21 free fermions in a polyomino of 16 squares

A · · · · ·
B C D E F G
H I J K L M
N · · O P ·

A to P are unit squares. Spinless fermions fill the lowest 21 levels λₙ of the continuum −∇² in their union, which has hard walls. Bound each level and the total energy. Which level is sin πx sin πy?

Bounds are rounded outwards (lower ones down, upper ones up). Gaps and percentages come from the printed bounds.

With area 16, the Li–Yau bound on the sum is 2π×21²/16 ≥ 173.1. Cutting the region into rectangles, and freeing each side that isn't entirely wall, lowers every level. A rectangle's levels are π² times the sum of (half-waves/length)² along x and y:

piece | size | hard on | levels/π²
ABHN | 1×4 | left, bottom, top | (1/2)² + (1/4)² = 5/16; (1/2)² + (1/2)² = 1/2; (1/2)² + (3/4)² = 13/16; (1/2)² + 1 = 5/4; (1/2)² + (5/4)² = 29/16; too high: (3/2)² + (1/4)² = 37/16
CDIJ | 2×2 | bottom, top | 0 + (1/2)² = 1/4; (1/2)² + (1/2)² = 1/2; 0 + 1 = 1; (1/2)² + 1 = 5/4; 1 + (1/2)² = 5/4; too high: 1 + 1 = 2
EFGKLM | 3×2 | right, top | (1/6)² + (1/4)² = 13/144; (1/2)² + (1/4)² = 5/16; (1/6)² + (3/4)² = 85/144; (5/6)² + (1/4)² = 109/144; (1/2)² + (3/4)² = 13/16; (5/6)² + (3/4)² = 181/144; (7/6)² + (1/4)² = 205/144; (1/6)² + (5/4)² = 229/144; (1/2)² + (5/4)² = 29/16; too high: (7/6)² + (3/4)² = 277/144
OP | 2×1 | left, right, bottom | (1/2)² + (1/2)² = 1/2; 1 + (1/2)² = 5/4; too high: (1/2)² + (3/2)² = 5/2

Hard partitions raise every level:

piece | size | levels/π²
A, N | 1×1 | 1 + 1 = 2; too high: 1 + 2² = 5
BCDEFGHIJKLM | 6×2 | (1/6)² + (1/2)² = 5/18; (1/3)² + (1/2)² = 13/36; (1/2)² + (1/2)² = 1/2; (2/3)² + (1/2)² = 25/36; (5/6)² + (1/2)² = 17/18; (1/6)² + 1 = 37/36; (1/3)² + 1 = 10/9; (1/2)² + 1 = 5/4; 1 + (1/2)² = 5/4; (2/3)² + 1 = 13/9; (7/6)² + (1/2)² = 29/18; (5/6)² + 1 = 61/36; 1 + 1 = 2; (4/3)² + (1/2)² = 73/36; (1/6)² + (3/2)² = 41/18; (1/3)² + (3/2)² = 85/36; (7/6)² + 1 = 85/36; too high: (1/2)² + (3/2)² = 5/2
OP | 2×1 | (1/2)² + 1 = 5/4; 1 + 1 = 2; too high: (3/2)² + 1 = 13/4

Crouzeix–Raviart levels μₙ on triangles of diameter at most h give 1/λₙ ≤ 1/μₙ + (0.1893h)² (Liu). This proves λ₂₃ ≥ 23.9, which lets the Lehmann–Goerisch method turn 22 piecewise polynomial Ritz functions into lower bounds. Level by level, there are four lower bounds and two upper ones:

n | ≥ cut | ≥ enclosing 6×4 box | ≥ Liu | ≥ Lehmann | ≤ Ritz | ≤ partitioned
1 | 0.89 | 0.89 | 2.16 | 2.1806 | 2.1807 | 2.75
2 | 2.46 | 1.71 | 3.18 | 3.2024 | 3.2025 | 3.57
3 | 3.08 | 2.74 | 4.59 | 4.6332 | 4.6333 | 4.94
4 | 3.08 | 3.08 | 5.59 | 5.6246 | 5.6247 | 6.86
5 | 4.93 | 3.56 | 6.75 | 6.8085 | 6.8086 | 9.33
6 | 4.93 | 4.93 | 8.86 | 8.9509 | 8.9510 | 10.15
7 | 4.93 | 5.00 | 9.21 | 9.3609 | 9.3610 | 10.97
8 | 5.82 | 5.82 | 10.17 | 10.3135 | 10.3136 | 12.34
9 | 7.47 | 6.64 | 10.72 | 10.8271 | 10.8272 | 12.34
10 | 8.01 | 6.85 | 11.63 | 11.7559 | 11.7561 | 12.34
11 | 8.01 | 7.47 | 12.38 | 12.5352 | 12.5354 | 14.26
12 | 9.86 | 8.01 | 13.73 | 13.9298 | 13.9299 | 15.91
13 | 12.33 | 9.32 | 14.74 | 14.9605 | 14.9607 | 16.73
14 | 12.33 | 9.93 | 14.83 | 15.0486 | 15.0488 | 19.74
15 | 12.33 | 10.14 | 15.76 | 15.9973 | 15.9977 | 19.74
16 | 12.33 | 10.48 | 17.11 | 17.4009 | 17.4011 | 19.74
17 | 12.40 | 10.96 | 18.90 | 19.2192 | 19.2209 | 19.74
18 | 14.05 | 12.33 | 19.35 | 19.7391 | 19.7393 | 20.02
19 | 15.69 | 12.33 | 19.46 | 19.7839 | 19.7857 | 22.49
20 | 17.88 | 12.40 | 21.52 | 22.0046 | 22.0081 | 23.31
21 | 17.88 | 14.05 | 21.60 | 22.0713 | 22.0746 | 23.31

Below, bracketing sums the cut and partitioned columns, and the finer Liu row and the last row sum theirs. The other rows are separate runs. Rows with a polynomial degree use Lehmann–Goerisch and Ritz, on meshes that are plain or graded towards the re-entrant corners. Liu's totals are compared with the last upper bound.

method | size | total ≥ | total ≤ | gap/upper | time
bracketing | 4 and 4 pieces | 190 | 301 | 37% | –
Liu, h = 0.50 | 362 edges | 215.8 | – | 19% | 60 ms
Liu, h = 0.13 | 6056 edges | 262.2 | – | 1.6% | 0.8 s
degree 2 | 107 functions | no bound, as Ritz value 22 is 27.17 | 290.0 | – | 8 ms
degree 3 | 256 functions | 253 | 268 | 5.6% | 30 ms
degree 3, graded | 664 functions | 259.3 | 267.2 | 3.0% | 50 ms
degree 5, graded | 3066 functions | 266.348 | 266.361 | 0.0049% | 0.3 s

The function sin πx sin πy vanishes on every grid line, so 2π² = 19.739… is an exact level. Only the enclosure of λ₁₈ contains it, so it is that level, and simple. It has 16 nodal domains, where Courant's theorem allows 18.